The ground-state spin of Fe₁₀ as a supertetrahedron

All 10 sites are Fe³⁺ (s = 5/2). H = Σ J Sᵢ·Sⱼ over 24 bonds (model values, cm⁻¹):
J = 50 on 1–5, 1–6, 1–7, 2–5, 2–8, 2–9, 3–6, 3–8, 3–10, 4–7, 4–9, 4–10
J = 30 on 5–6, 5–7, 5–8, 5–9, 6–7, 6–8, 6–10, 7–9, 7–10, 8–9, 8–10, 9–10
Without diagonalizing, which total spin from 0 to 25 has the least energy E(S)? M is the total Sᶻ.

Bounds are rounded outwards (lower ones down, upper ones up). Differences and the percentage come from the printed bounds.

Lieb–Mattis fails on the loop 1–5–6–1, with its 3 antiferromagnetic bonds. A best collinear state turns 3, 4, 5, 7, 8 down and frustrates 1–6, 2–9, 3–8, 4–7, 5–7, 5–8, 6–10, 9–10, for an energy −6000 + 2×2000 = −2000 and |M| = 0. Others tie with it at |M| = 5.

S(A) sums the spins on the sites A, and a ⊗ b → c gives the sizes of two spins and of their sum. In a coupled state Sᵢ acts as gᵢS(A) (projection theorem), with g = 1 at first. Joining A to B adds the energy K times the product S(A)·S(B), where K = Σ J gᵢgⱼ over the bonds between them:
  Align S(1,2) to 5: g = 1/2.
  Align S(3,4) to 5: g = 1/2.
  Align S(6,9) to 5: g = 1/2.
  Align S(7,8) to 5: g = 1/2.
  S(3,4) with S₁₀, 5 ⊗ 5/2 → 5/2: product (8.75 − 30 − 8.75)/2 = −15, K = 2×50×(1/2) = 50, energy −750; g scales by (30 − 15)/8.75 = 12/7 and −5/7.
  S(1,2) with S₅, 5 ⊗ 5/2 → 5/2: product (8.75 − 30 − 8.75)/2 = −15, K = 2×50×(1/2) = 50, energy −750; g scales by (30 − 15)/8.75 = 12/7 and −5/7.
  S(6,9) with S(7,8), 5 ⊗ 5 → 4: product (20 − 30 − 30)/2 = −20, K = 4×30×(1/2)×(1/2) = 30, energy −600; g scales by 1/2 and 1/2.
  S(1,2,5) with S(3,4,10), 5/2 ⊗ 5/2 → 5: product (30 − 8.75 − 8.75)/2 = 6.25, K = 0, energy 0; g scales by 1/2 and 1/2.
  S(1…5,10) with S(6,7,8,9), 5 ⊗ 4 → 1: product (2 − 30 − 20)/2 = −24, K = 8×50×(1/4)×(3/7) + 8×30×(−5/14)×(1/4) = 150/7, energy −3600/7.
So min E ≤ −2×750 − 600 − 3600/7 = −18300/7, with S = 1. A matrix-product state certifies E(0) ≤ −2740.8. Any sector with a lower bound above that is out.

Split H − 275M into solvable pieces and their symmetry images, whose minima add up to a lower bound. M′ is a piece's own M:
  10 S₅·S(1,2) − 45M′ is least at 5/2 ⊗ 5 → 7/2: 10×(−11.5) − 45×(7/2) = −272.5; likewise S₆·S(1,3), S₇·S(1,4), S₈·S(2,3), S₉·S(2,4) and S₁₀·S(3,4)
  5 S(1,5,6)² − 25M′ is least at spin 3/2: 5×3.75 − 25×(3/2) = −18.75 [12 images]
  10 S(1,5,6,7)² − 65M′ is least at spin 3: 10×12 − 65×3 = −75; likewise S(2,5,8,9)², S(3,6,8,10)² and S(4,7,9,10)²
Bonds in several pieces get their full J: 20 + 3×10 = 50 on 1–5; 20 + 10 = 30 on 5–6 (and bonds equivalent by symmetry). The pieces' fields total 65 + 3×45 + 3×25 = 275 on 1, 2, 3, 4; 2×65 + 45 + 4×25 = 275 on 5…10. Subtract the squares' s(s+1) terms, 2975. The sum is −6×272.5 − 12×18.75 − 4×75 − 2975 = −5135, so at M = S, E(S) ≥ −5135 + 275S. That reaches −2740.8 at S ≈ 8.71, and excludes S ≥ 9.

A moment bound minimizes ⟨H⟩ requiring only ⟨O†O⟩ ≥ 0 for spin polynomials O of a given degree (at degree 3, scalars and vectors on connected sites), and that S² acts as S(S+1) in the moments used. Optimality adds two facts about a sector's lowest state: ⟨[H, Sᵢ·Sⱼ×Sₖ]⟩ = 0, and ⟨[O, [H, O]]⟩ ≥ 0 for O = Σ c Sᵢ·Sⱼ. Certified bounds on E(S) (costs are for S = 0), with a dash where one wasn't run:
S | multiplets | degree 1 (5 moments, <0.1 s) ≥ | degree 2 (69, <0.1 s) ≥ | + optimality (69, <0.1 s) ≥ | + degree 3 (543, 0.8 s) ≥ | trial ≤
0 | 70,146 | −3033.4 | −2824.4 | −2817.6 | −2772.5 | −2740.8
1 | 204,050 | −3033.4 | −2823.0 | −2817.8 | −2773.5 | −2739.3
2 | 319,725 | −3030.0 | −2794.5 | −2790.4 | −2747.8 | −2711.3
3 | 407,925 | −3000.0 | −2737.4 | – | – | –
4 | 463,155 | −2939.6 | −2650.1 | – | – | –
5 | 484,155 | −2849.1 | −2533.2 | – | – | –
6 | 473,670 | −2728.5 | – | – | – | –
7 | 437,590 | −2577.8 | – | – | – | –
8 | 383,670 | −2397.0 | – | – | – | –
The spins not listed are already excluded.

Degree 1 removes S = 6, 7 and 8; degree 2 removes S = 3, 4 and 5; optimality removes none; degree 3 removes none. E(0) is enclosed to 31.7 cm⁻¹ (1.2% of 2740.8). The bounds don't decide among S = 0, 1 and 2. The trial energy for S = 1 is 1.5 cm⁻¹ above that for 0, and E(1) is enclosed to 34.2.

Uncertified, symmetrized ⟨Sᵢ·Sⱼ⟩ at S = 0 in the last relaxation (trial state in brackets), for one bond of each symmetry class: −4.55 (−4.53) on 1–5, −0.11 (−0.07) on 5–6.